An electron in a hexagonal nanocrystal with 13 facets

In nm, the crystal is cut out by x ≤ 4, z ≤ 4 and x − z ≤ 5, with their images under rotations by 60° about z. Bound the lowest eigenvalue λ of the continuum −∇² with hard walls, and the confinement energy 38.1λ/m meV for an effective mass of m = 0.067 electron masses.

Bounds are rounded outwards (lower ones down, upper ones up). Gaps, percentages and energies in meV come from the printed bounds.

facet | copies | corners | area | distance from (0, 0, 1/2) | copies×area/distance
x = 4 | 6 | (4, −4√3/3, −1), (4, 4√3/3, −1), (4, 4√3/3, 4), (4, −4√3/3, 4) | 40√3/3 | 4 | 20√3
z = 4 | 1 | (−4, −4√3/3, 4), (0, −8√3/3, 4), (4, −4√3/3, 4), (4, 4√3/3, 4), (0, 8√3/3, 4), (−4, 4√3/3, 4) | 32√3 | 7/2 | 64√3/7
x − z = 5 | 6 | (0, 0, −5), (4, 4√3/3, −1), (4, −4√3/3, −1) | 16√6/3 | 11√2/4 | 128√3/11

The volume is 320√3/3 + 112√3/3 + 176√3/3 = 608√3/3, and a ball of that volume has a lower level (Faber–Krahn), so λ ≥ 0.5153. A trial state that is constant on scaled copies of the surface gives λ ≤ π²Σ(area/distance)/(3×volume) ≈ π²×70.632/(3×351.03), at most 0.6620.

The section at height z has the area S = 50√3 + 20√3 z + 2√3 z² for −5 ≤ z ≤ −1 and 32√3 for −1 ≤ z ≤ 4. By Faber–Krahn in the plane it costs at least V = (2.4048255…)²π/S, so the lowest level of −f″ + Vf is a lower bound. With each slab's least V, integrate −f″ + Vf = 0.51f downwards from f(4) = 0:

down to z | largest S | V ≥ | −f′/f
3.5 | 55.43 | 0.327 | 1.97
3 | 55.43 | 0.327 | 0.938
2.5 | 55.43 | 0.327 | 0.573
2 | 55.43 | 0.327 | 0.372
1.5 | 55.43 | 0.327 | 0.234
1 | 55.43 | 0.327 | 0.126
0.5 | 55.43 | 0.327 | 0.032
0 | 55.43 | 0.327 | −0.060
−0.5 | 55.43 | 0.327 | −0.158
−1 | 55.43 | 0.327 | −0.273
−1.5 | 55.43 | 0.327 | −0.425
−2 | 42.44 | 0.428 | −0.593
−2.5 | 31.18 | 0.582 | −0.790
−3 | 21.65 | 0.839 | −1.02
−3.5 | 13.86 | 1.31 | −1.25
−4 | 7.794 | 2.33 | −0.997
−4.5 | 3.464 | 5.24 | 1.16
−5 | 0.8660 | 20.9 | 4.46

With no node, λ ≥ 0.51. Among states even under x → −x and y → −y, Liu's Crouzeix–Raviart bound (11692 faces) puts the first two levels above 0.515 and 0.999. Given the second, Lehmann–Goerisch turns each Ritz upper bound into a lower one, here with polynomials on 48 tetrahedra:

degree | functions | lower | upper | gap/upper | time
2 | 60 | 0.533 | 0.573 | 7.0% | 20 ms
3 | 207 | 0.5540 | 0.5555 | 0.27% | 40 ms
4 | 496 | 0.55472 | 0.55500 | 0.050% | 80 ms
6 | 1692 | 0.554874 | 0.554912 | 0.0068% | 0.4 s

With 0.554874 ≤ λ ≤ 0.554912, the energy is 315.532 to 315.555 meV, of which Faber–Krahn proves 93% and the slices 92%. The lowest level that is odd under x → −x lies in [1.0985, 1.1002], by the same method, so it is 309.11 to 310.11 meV higher.